Bounding an observable with 2-RDM conditions: 6 electrons in 6 orbitals of the cation BC(=[CH+])C

The cation C₃H₆B⁺ (SMILES BC(=[CH+])C, with its heavy atoms numbered from the left). Its heavy atoms lie in the xy plane. Bond lengths in Å: B–C2 1.67; C2–C3 1.22; C2–C4 1.47. We keep 6 electrons in 6 localized RHF/6-31G orbitals, and freeze the other 22. Filled in the mean field: 1 = σ(C2–C4), 2 = σ(B–C2–C3), 3 = πz(C2–C3). Empty: 4 = π*(C2–C3), 5 = πz*(C2–C3), 6 = σ*(C2–C4).

H = Σ h_pq E_pq + ½ Σ (pq|rs)(E_pq E_rs − δ_qr E_ps), where E_pq = a_p†a_q + b_p†b_q, and a and b annihilate up and down electrons. Our bounds are for this finite model, defined by these rounded integrals, with h_pq = h_qp, (pq|rs) = (qp|rs) = (rs|pq) and all others zero. Repulsion integrals under 10 were replaced by their mean field. All energies are in millihartree.
h11 = −3303, h22 = −2929, h33 = −2674, h44 = −2316, h55 = −2446, h66 = −2207, h12 = −140, h14 = 54, h16 = −328, h24 = −220, h26 = −40, h35 = −320, h46 = −26
(11|11) = 674, (11|22) = 427, (11|33) = 365, (11|44) = 345, (11|55) = 424, (11|66) = 634, (22|22) = 513, (22|33) = 413, (22|44) = 425, (22|55) = 438, (22|66) = 405, (33|33) = 486, (33|44) = 456, (33|55) = 488, (33|66) = 350, (44|44) = 542, (44|55) = 464, (44|66) = 329, (55|55) = 521, (55|66) = 410, (66|66) = 653
(12|12) = 37, (13|13) = 17, (14|14) = 26, (15|15) = 30, (16|16) = 146, (23|23) = 18, (24|24) = 99, (25|25) = 17, (26|26) = 18, (34|34) = 16, (35|35) = 142, (36|36) = 12, (45|45) = 19, (46|46) = 14, (56|56) = 26
(11|12) = 18, (11|14) = −51, (11|16) = 26, (11|24) = 96, (11|26) = 15, (11|35) = 121, (11|46) = −10, (22|12) = 29, (22|14) = 12, (22|16) = 89, (22|24) = 70, (22|26) = 10, (22|35) = 61, (33|12) = −12, (33|16) = 79, (33|24) = −14, (33|35) = −12, (33|46) = −15, (44|12) = −19, (44|14) = 21, (44|16) = 71, (44|24) = −57, (44|35) = −54, (44|46) = −15, (55|16) = 97, (55|24) = 12, (55|35) = 23, (55|46) = −17, (66|12) = 12, (66|14) = −49, (66|24) = 93, (66|26) = 14, (66|35) = 118
(12|14) = 15, (12|24) = 27, (12|26) = 21, (12|35) = 19, (12|46) = 16, (13|15) = 21, (13|36) = 13, (13|56) = 19, (14|24) = −17, (14|26) = 10, (14|35) = −25, (14|46) = 12, (15|36) = 17, (15|56) = 26, (16|24) = 29, (16|35) = 39, (16|46) = −21, (23|25) = 10, (23|45) = 14, (24|26) = 11, (24|35) = 91, (25|34) = 11, (26|46) = 13, (36|56) = 17

We want two-sided bounds on A = E53, the one-electron density matrix element between πz(C2–C3) and πz*(C2–C3), in the lowest singlet. Which conditions matter for it? The variational 2-RDM (two-electron reduced density matrix) lower bound, or bootstrap, is a semidefinite program. Its unknowns are the one- and two-body moments (expectation values), and it minimizes ⟨H⟩ under conditions that the true state meets. The moments that it finds, the minimizer, need not be those of any state. They can be taken real, and averaged over spin rotations and the changes of orbitals' signs that leave H unchanged. We start with the sum rules ⟨N⟩ = 6, ⟨E_pq N⟩ = 6⟨E_pq⟩ and ⟨S²⟩ = 0, and with ⟨O†O⟩ ≥ 0 for every O that removes two electrons (the P condition), adds two (Q) or moves one (G). To bound A, we minimize ⟨A⟩ or ⟨−A⟩ instead, with the ceiling ⟨H⟩ ≤ −11533.76, which is just above the energy of the trial state. At each step we try further conditions, going on to larger ones, up to a limit, if none gains much. We shortlist them by their results, and from that list keep the cheapest that narrows the range at least two thirds as much as the best. Tables also give the gain in the energy bound.

For orbital 1, say, α1 = a1†a1, β1 = b1†b1, α1′ = 1 − α1, n1 = E11, m1 = 2 − n1, S1 is its spin, and s1 and d1 project on single and double occupation. A configuration lists the number of electrons in each orbital. We compare with a trial state, here the lowest singlet eigenvector, at −11533.763. Its main configurations, with their weights rounded down, are 222000 93.7%, 220020 1.8%, 211110 1.8%, 202200 0.73%, 022002 0.45%, 212100 0.41%. Numbers are computed in floating point unless they are called proved. Proved bounds are rounded outwards. Unproved energies and gains can be off by 1 in their last digit, as we round them so that they add up. Working uses the printed numbers, an expectation value given without working uses the unrounded moments, and a 0 may be a small number rounded.

The trial state has ⟨A⟩ = 0.0618. Adding λA to H, made Hermitian, would change its energy by λ⟨A⟩ − ½χλ² to second order, with χ = 1.61 per hartree. So actual states with a small extra energy g can shift ⟨A⟩ by about √(2χg). P, Q and G bound the energy by −11539.218, which is g = 5.458 below the ceiling, and that suggests a range of ±0.1326. Diagonalizing H + λA for all λ shows that actual singlet states within that g shift it by −0.1334 and +0.1320 at most.

Step 1. The range is −0.0735 to 0.1913, a width of 0.2648. We always look at the end that is further from the trial state's value. Here that is the lower end, the minimizer of ⟨A⟩. We show a few of the moments, rounded, in units of 10⁻⁴. We mostly pick ones that differ a lot from the trial state's, or that A or a test below depends on.
moment | meaning | trial state | minimizer
d6 | σ*(C2–C4) doubly occupied | 49 | 70
m1m3 | holes in σ(C2–C4) times holes in πz(C2–C3) | 40 | 140
m1n5 | holes in σ(C2–C4) times electrons in πz*(C2–C3) | 47 | 150
m2n6 | holes in σ(B–C2–C3) times electrons in σ*(C2–C4) | 20 | 107
E53 | an electron from πz(C2–C3) to πz*(C2–C3) | 618 | −735
E61² | a pair from σ(C2–C4) to σ*(C2–C4) | −1382 | −1554
E53m3 | an electron from πz(C2–C3) to πz*(C2–C3), times holes in πz(C2–C3) | −93 | 50
Against the trial state, the minimizer changes the terms of H that move no electrons by +1.79. Among the others, it saves most on moving a pair from σ(C2–C4) to σ*(C2–C4) (−2.52), then two electrons from σ(B–C2–C3) and πz(C2–C3) to π*(C2–C3) and πz*(C2–C3) (−2.06), then a pair from σ(C2–C4) to πz*(C2–C3) (−0.99).
With K = n4 + n5 + n6 electrons excited, ⟨K(K − 1)⟩/⟨K⟩ would be 1 for double excitations alone. It is 1.03 in the trial state and 1.46 in the minimizer, whose excitations come in larger bunches.

In the first two steps we search separately for broken equations ⟨[H, E_pq]⟩ = 0, and may reserve a numbered test for one of them, even if other kinds of test promise more. To find the other numbered tests, we scan thousands of simple inequalities at the minimizer, and pick a few that it breaks, favouring short ones with a large estimated gain.

(1) An eigenstate's energy doesn't change to first order when πz(C2–C3) is rotated into πz*(C2–C3), so ⟨[H, E53]⟩ = 0. We write out the commutator's largest terms, with the moments as plain numbers, and add the others last.
⟨[H, E53]⟩ = ⟨670 E53 + 35 E53² + 26 E42E53 + 339 E42 − 108 n4 − 112 m2 − 221 m1 + …⟩ = 670(−0.0735) + 35(−0.2785) + 26(−0.2721) + 339(−0.0195) − 108(0.042) − 112(0.0398) − 221(0.0162) + 8.75 ≈ −76.5, which is impossible.

(2) X = α1′ + β2′ − α6 takes integer values, so X(X − 1) ≥ 0.
⟨½X(X − 1)⟩ = ⟨α6 + α1′β2′ − α1′α6 − β2′α6⟩ = 72 + 17 − 70 − 29 = −10, which is impossible. The trial state gives 8.5.

Erdahl's T2 condition is ⟨O†O + OO†⟩ ≥ 0 for any sum O of products of a creator followed by two annihilators. The three-body terms cancel.
(3) This tests the amplitude for moving two electrons from σ(C2–C4) and πz*(C2–C3) to πz(C2–C3) and σ*(C2–C4) with the T2 operators u = b6†a1a6 and v = b5†a3a6, writing (u,v) for ⟨u†v + vu†⟩.
(u,u) = ⟨α1α6β6′ + α1′α6′β6⟩ = ⟨α6 − α1′α6 + α1′β6 − α6β6⟩ = 72 − 70 + 69 − 70 = 1
(v,v) = ⟨α3β5′α6 + α3′β5α6′⟩ = ⟨α6 + α3′β5 − α3′α6 − β5α6⟩ = 72 + 231 − 22 − 29 = 252
(u,v) = ⟨−a3†b6†b5a1⟩ = 60
For O = 5u − v, (O,O) = 25(1) + 252 − 10(60) = −323, which is impossible. The trial state gives 105.

T1 is like T2, but for products of three annihilators. T2′ extends T2 by letting each of its two squares add its own single annihilators, on any of the same orbitals, to O. Three sets in braces give the orbitals for each of O's three factors. Doublet or quartet limits O to that spin. We can ask that a few orbitals have a positive reduced density matrix, with only the electron numbers and spins that the other orbitals can complete. Its higher moments are new unknowns, shared with any other condition on those orbitals. A triangle inequality says that the probabilities of an occupation pattern on three spin orbitals and of its opposite have a nonnegative sum. The Brillouin conditions are ⟨[H, E_pq]⟩ = 0, which holds in any eigenstate.
A condition's cost is its number of Lagrange multipliers: one for an equation or inequality, and r(r + 1)/2 for each spin block with r rows, which makes 2034 for P, Q and G.
To search for good orbitals for a type of condition, we estimate the gains of many choices for the end that we look at, solve with up to three of the most promising, and list the best for that end. Other candidates may just take the orbitals of a numbered test. In all we solve with 17 conditions, and list 9.
condition | cost | energy gain | least ⟨A⟩ | greatest ⟨A⟩ | width
(2) alone | 1 | 0.053 | −0.0726 | 0.1910 | 0.2636
(1) alone | 1 | 0.000 | −0.0103 | 0.1320 | 0.1423
Brillouin conditions | 15 | 0.000 | 0.0252 | 0.0992 | 0.0740
T2 on {5,6}†{6}{1,3} | 46 | 0.311 | −0.0699 | 0.1878 | 0.2577
T1 on {1,6}{2,6}{2,4,6} | 101 | 0.757 | −0.0637 | 0.1823 | 0.2460
density matrix of {1,4,6} | 105 | 0.441 | −0.0679 | 0.1856 | 0.2535
doublet T1 on {1,3}{1,2,3}{4,5,6} | 300 | 1.178 | −0.0535 | 0.1805 | 0.2340
T2′ on {2,3}†{2,3}{4,5} | 336 | 0.196 | −0.0684 | 0.1905 | 0.2589
all triangle inequalities | 440 | 0.064 | −0.0722 | 0.1909 | 0.2631
The Brillouin conditions close 0% of the energy gap, but 72% of the range. We keep the Brillouin conditions.

Step 2. We look at the upper end, the minimizer of ⟨−A⟩.
moment | meaning | trial state | minimizer
d6 | σ*(C2–C4) doubly occupied | 49 | 75
n4 | electrons in π*(C2–C3) | 454 | 784
m2n4 | holes in σ(B–C2–C3) times electrons in π*(C2–C3) | 593 | 1156
E53 | an electron from πz(C2–C3) to πz*(C2–C3) | 618 | 992
E42² | a pair from σ(B–C2–C3) to π*(C2–C3) | −1761 | −2621
⟨K(K − 1)⟩/⟨K⟩ is 1.24, against 1.03 in the trial state.

(4) This tests the amplitude for moving a pair from σ(C2–C4) to π*(C2–C3) with the T1 operators u = a1b1a6, v = a2b2a4 and w = a4b4a6.
(u,u) = ⟨α1β1α6 + α1′β1′α6′⟩ = ⟨α6 + α1′β1′ − α1′α6 − β1′α6⟩ = 77 + 79 − 73 − 73 = 10
(v,v) = ⟨α2β2α4 + α2′β2′α4′⟩ = ⟨α4 + α2′β2′ − α2′α4 − β2′α4⟩ = 392 + 208 − 367 − 211 = 22
(w,w) = ⟨α4β4α6 + α4′β4′α6′⟩ = ⟨1 − α4 − β4 − α6 + α4β4 + α4α6 + β4α6⟩ = 10000 − 392 − 392 − 77 + 216 + 24 + 27 = 9406
(u,v) = 0
(u,w) = ⟨a4†b4†b1a1⟩ = −367
(v,w) = ⟨−a6†b4†b2a2⟩ = 308
For O = 20u − 11v + w, (O,O) = 400(10) + 121(22) + 9406 − 440(0) + 40(−367) − 22(308) = −5388, which is impossible. The trial state gives 6453.

(5) The spin of σ*(C2–C4) can't pair fully with π*(C2–C3) and πz*(C2–C3) at once. They have spin j ≤ 1, and its product with a spin ½ is at least −(j + 1)/2. So S6·(S4 + S5) ≥ −s6.
⟨s6 + S4·S6 + S5·S6⟩ = 4 + (−5) + (−7) = −8, which is impossible. The trial state gives 7.2.

Braces limit O to some orbitals.
We solve with 12 conditions, and list 6.
condition | cost | energy gain | least ⟨A⟩ | greatest ⟨A⟩ | width
(4) alone | 1 | 0.000 | 0.0252 | 0.0986 | 0.0734
T2′ on {4,6} | 81 | 0.011 | 0.0252 | 0.0991 | 0.0739
density matrix of {4,5,6} | 105 | 0.079 | 0.0254 | 0.0987 | 0.0733
T1 on {4,6}{1,2,4}{1,2,4} | 130 | 0.806 | 0.0290 | 0.0951 | 0.0661
T1 on {1,2,4,6} | 220 | 1.101 | 0.0298 | 0.0936 | 0.0638
T2′ on {1,5,6}†{6}{1,3,5} | 396 | 0.482 | 0.0267 | 0.0971 | 0.0704
We keep T1 on {4,6}{1,2,4}{1,2,4}.

Step 3. We look at the upper end, the minimizer of ⟨−A⟩.
moment | meaning | trial state | minimizer
m2 | holes in σ(B–C2–C3) | 423 | 716
n4 | electrons in π*(C2–C3) | 454 | 774
m3n6 | holes in πz(C2–C3) times electrons in σ*(C2–C4) | 24 | 156
E53 | an electron from πz(C2–C3) to πz*(C2–C3) | 618 | 951
E42² | a pair from σ(B–C2–C3) to π*(C2–C3) | −1761 | −2574
⟨K(K − 1)⟩/⟨K⟩ is 1.19, against 1.03 in the trial state.

(6) This tests the amplitude for moving two electrons from σ(C2–C4) and πz*(C2–C3) to πz(C2–C3) and σ*(C2–C4) with the T1 operators u = a1b3a6, v = b1a3a6 and w = a1b1a5.
(u,u) = ⟨α1β3α6 + α1′β3′α6′⟩ = ⟨α6 + α1′β3′ − α1′α6 − β3′α6⟩ = 74 + 35 − 67 − 41 = 1
(v,v) = ⟨β1α3α6 + β1′α3′α6′⟩ = ⟨α6 + β1′α3′ − β1′α6 − α3′α6⟩ = 74 + 35 − 65 − 37 = 7
(w,w) = ⟨α1β1α5 + α1′β1′α5′⟩ = ⟨α5 + α1′β1′ − α1′α5 − β1′α5⟩ = 400 + 72 − 30 − 35 = 407
(u,v) = ⟨−a1†b3†b1a3⟩ = −3
(u,w) = ⟨a6†b3†b1a5⟩ = −55
(v,w) = ⟨−a3†a6†a5a1⟩ = 65
For O = 4u − 3v + w, (O,O) = 16(1) + 9(7) + 407 − 24(−3) + 8(−55) − 6(65) = −272, which is impossible. The trial state gives 291.

The stability condition is ⟨[O†, [H, O]]⟩ ≥ 0 for every combination O of the E_pq, which keeps N and S and so can't lower the energy.
We solve with 18 conditions, and list 10.
condition | cost | energy gain | least ⟨A⟩ | greatest ⟨A⟩ | width
(6) alone | 1 | 0.000 | 0.0290 | 0.0949 | 0.0659
(6) with any coefficients | 6 | 0.000 | 0.0290 | 0.0949 | 0.0659
density matrix of {1,2,6} | 105 | 0.201 | 0.0295 | 0.0942 | 0.0647
quartet T1 | 210 | 0.158 | 0.0299 | 0.0945 | 0.0646
T2′ on {1,2,4,6}†{1}{3,5} | 442 | 0.508 | 0.0308 | 0.0934 | 0.0626
stability condition | 666 | 0.000 | 0.0290 | 0.0951 | 0.0661
T1 on {1,3,4,5,6} | 875 | 1.183 | 0.0349 | 0.0905 | 0.0556
T2′ on {1,4,6}†{3,5}{1,4,6} | 1252 | 1.111 | 0.0333 | 0.0912 | 0.0579
quartet T2 on {1,2,3,4,5,6}†{1,3,5,6}{2,3,5,6} | 1830 | 1.886 | 0.0387 | 0.0879 | 0.0492
T1 on {4,5,6}{1,2,3,5,6}{1,3,4,5,6} | 1960 | 2.258 | 0.0419 | 0.0856 | 0.0437
We keep quartet T2 on {1,2,3,4,5,6}†{1,3,5,6}{2,3,5,6}.

Step 4. We look at the upper end, the minimizer of ⟨−A⟩.
moment | meaning | trial state | minimizer
m2 | holes in σ(B–C2–C3) | 423 | 641
n4 | electrons in π*(C2–C3) | 454 | 693
E53 | an electron from πz(C2–C3) to πz*(C2–C3) | 618 | 879
E42² | a pair from σ(B–C2–C3) to π*(C2–C3) | −1761 | −2369
E42E53 | electrons from σ(B–C2–C3) to π*(C2–C3) and from πz(C2–C3) to πz*(C2–C3) | −2608 | −2953

Three-positivity is ⟨O†O⟩ ≥ 0 for every O with terms of degree one and three, with the three-body moments as new unknowns.
We solve with 25 conditions, and list 10. From a long list like this one we also drop some at random, but never the best of all for that end.
condition | cost | energy gain | least ⟨A⟩ | greatest ⟨A⟩ | width
quartet T2 on {2,3,4,5} | 300 | 0.100 | 0.0409 | 0.0877 | 0.0468
T2 on {1,2,4} | 423 | 0.000 | 0.0387 | 0.0878 | 0.0491
T1 on {1,2,3,4,6} | 875 | 0.246 | 0.0392 | 0.0860 | 0.0468
three-positivity on {1,2,6} | 1094 | 0.002 | 0.0387 | 0.0878 | 0.0491
density matrices of {1,2,4,6} and {2,3,4,5} | 1720 | 0.916 | 0.0452 | 0.0828 | 0.0376
T2 on {1,2,4,6} | 2380 | 0.138 | 0.0392 | 0.0867 | 0.0475
all of T1 | 2695 | 0.990 | 0.0455 | 0.0829 | 0.0374
quartet T2 | 4095 | 0.851 | 0.0447 | 0.0838 | 0.0391
T2 on {1,2,3,4,5,6}†{2,3,4,5}{2,3,4,5} | 5322 | 0.315 | 0.0425 | 0.0865 | 0.0440
T2′ on {1,2,3,4,5,6}†{1,4,6}{1,2,3,4,5,6} | 17853 | 0.917 | 0.0427 | 0.0816 | 0.0389
We keep the density matrices of {1,2,4,6} and {2,3,4,5}.

Step 5. We look at the upper end, the minimizer of ⟨−A⟩. The unit is now 10⁻⁵.
moment | meaning | trial state | minimizer
m2 | holes in σ(B–C2–C3) | 4234 | 6032
n4 | electrons in π*(C2–C3) | 4543 | 6464
m3n5 | holes in πz(C2–C3) times electrons in πz*(C2–C3) | 10277 | 12037
E53 | an electron from πz(C2–C3) to πz*(C2–C3) | 6181 | 8278
E42² | a pair from σ(B–C2–C3) to π*(C2–C3) | −17608 | −22839

(7) This tests the amplitude for moving two electrons from πz(C2–C3) and πz*(C2–C3) to σ(C2–C4) and σ*(C2–C4) with the T1 operators u = a1a4a6, v = a3a4a5 and w = a3a5a6.
(u,u) = ⟨α1α4α6 + α1′α4′α6′⟩ = ⟨α1′ − α1′α4 − α1′α6 + α4α6⟩ = 839 − 248 − 576 + 20 = 35
(v,v) = ⟨α3α4α5 + α3′α4′α5′⟩ = ⟨α3′ − α3′α4 − α3′α5 + α4α5⟩ = 3733 − 596 − 3593 + 490 = 34
(w,w) = ⟨α3α5α6 + α3′α5′α6′⟩ = ⟨α3′ − α3′α5 − α3′α6 + α5α6⟩ = 3733 − 3593 − 111 + 76 = 105
(u,v) = ⟨a1†a6†a5a3⟩ = −43
(u,w) = ⟨a3†a5†a4a1⟩ = 8
(v,w) = ⟨a6†a4α3′ − a6†a4α5⟩ = 34 − 24 = 10
For O = 6u + 6v − w, (O,O) = 36(35) + 36(34) + 105 + 72(−43) − 12(8) − 12(10) = −723, which is impossible. The trial state gives 687.

We solve with 20 conditions, and list 10.
condition | cost | energy gain | least ⟨A⟩ | greatest ⟨A⟩ | width
(7) alone | 1 | 0.027 | 0.0453 | 0.0827 | 0.0374
T1 on {1,3}{4,5}{5,6} | 126 | 0.033 | 0.0453 | 0.0827 | 0.0374
three-positivity on {1,2,3} | 1094 | 0.000 | 0.0452 | 0.0828 | 0.0376
quartet T2 on {3,4,5,6}†{1,3,4,5,6}{2,3,4,5,6} | 1830 | 0.098 | 0.0454 | 0.0818 | 0.0364
all of T1 | 2695 | 0.336 | 0.0468 | 0.0806 | 0.0338
T2′ on {1,3,5,6} | 2928 | 0.022 | 0.0452 | 0.0826 | 0.0374
quartet T2 | 4095 | 0.307 | 0.0467 | 0.0809 | 0.0342
T2′ on {1,2,3,5,6}†{1,3,5,6}{1,3,5,6} | 4560 | 0.070 | 0.0454 | 0.0823 | 0.0369
three-positivity on {1,3,5,6} | 5732 | 0.078 | 0.0454 | 0.0822 | 0.0368
T2′ on {1,3,4,5,6} | 10455 | 0.211 | 0.0462 | 0.0814 | 0.0352
We keep all of T1.

Step 6. We look at the upper end, the minimizer of ⟨−A⟩. The unit is now 10⁻⁴.
moment | meaning | trial state | minimizer
m2 | holes in σ(B–C2–C3) | 423 | 582
n4 | electrons in π*(C2–C3) | 454 | 624
E53 | an electron from πz(C2–C3) to πz*(C2–C3) | 618 | 806
E42² | a pair from σ(B–C2–C3) to π*(C2–C3) | −1761 | −2226
E42E53 | electrons from σ(B–C2–C3) to π*(C2–C3) and from πz(C2–C3) to πz*(C2–C3) | −2608 | −2822

We solve with 9 conditions, and list 6.
condition | cost | energy gain | least ⟨A⟩ | greatest ⟨A⟩ | width
quartet T2 on {1,2,3,4} | 300 | 0.000 | 0.0468 | 0.0806 | 0.0338
stability condition | 666 | 0.000 | 0.0468 | 0.0806 | 0.0338
density matrix of {1,2,3,4} | 860 | 0.226 | 0.0483 | 0.0791 | 0.0308
quartet T2 | 4095 | 0.062 | 0.0471 | 0.0802 | 0.0331
T2′ on {1,2,3,4,5}†{3,4,5,6}{3,4,5,6} | 4743 | 0.442 | 0.0494 | 0.0775 | 0.0281
T2 on {1,2,3,4,5,6}†{2,3,5}{1,2,4,5,6} | 14874 | 0.401 | 0.0489 | 0.0773 | 0.0284
We keep T2′ on {1,2,3,4,5}†{3,4,5,6}{3,4,5,6}.

For comparison, we add whole conditions to P, Q and G in place of ours.
condition | cost | energy gap | width | width with the Brillouin conditions too
all of T1 | 2695 | 1.831 | 0.1530 | 0.0381
all of T2′ | 30201 | 0.461 | 0.0773 | 0.0185

For the conditions that we kept, the Lagrange multipliers write A and −A as constants plus terms with nonnegative expectation values (sum-of-squares certificates, too long to print). Rounding them and the trial state, checking in exact arithmetic and rounding the result outwards proves 0.0494 ≤ ⟨A⟩ ≤ 0.0776.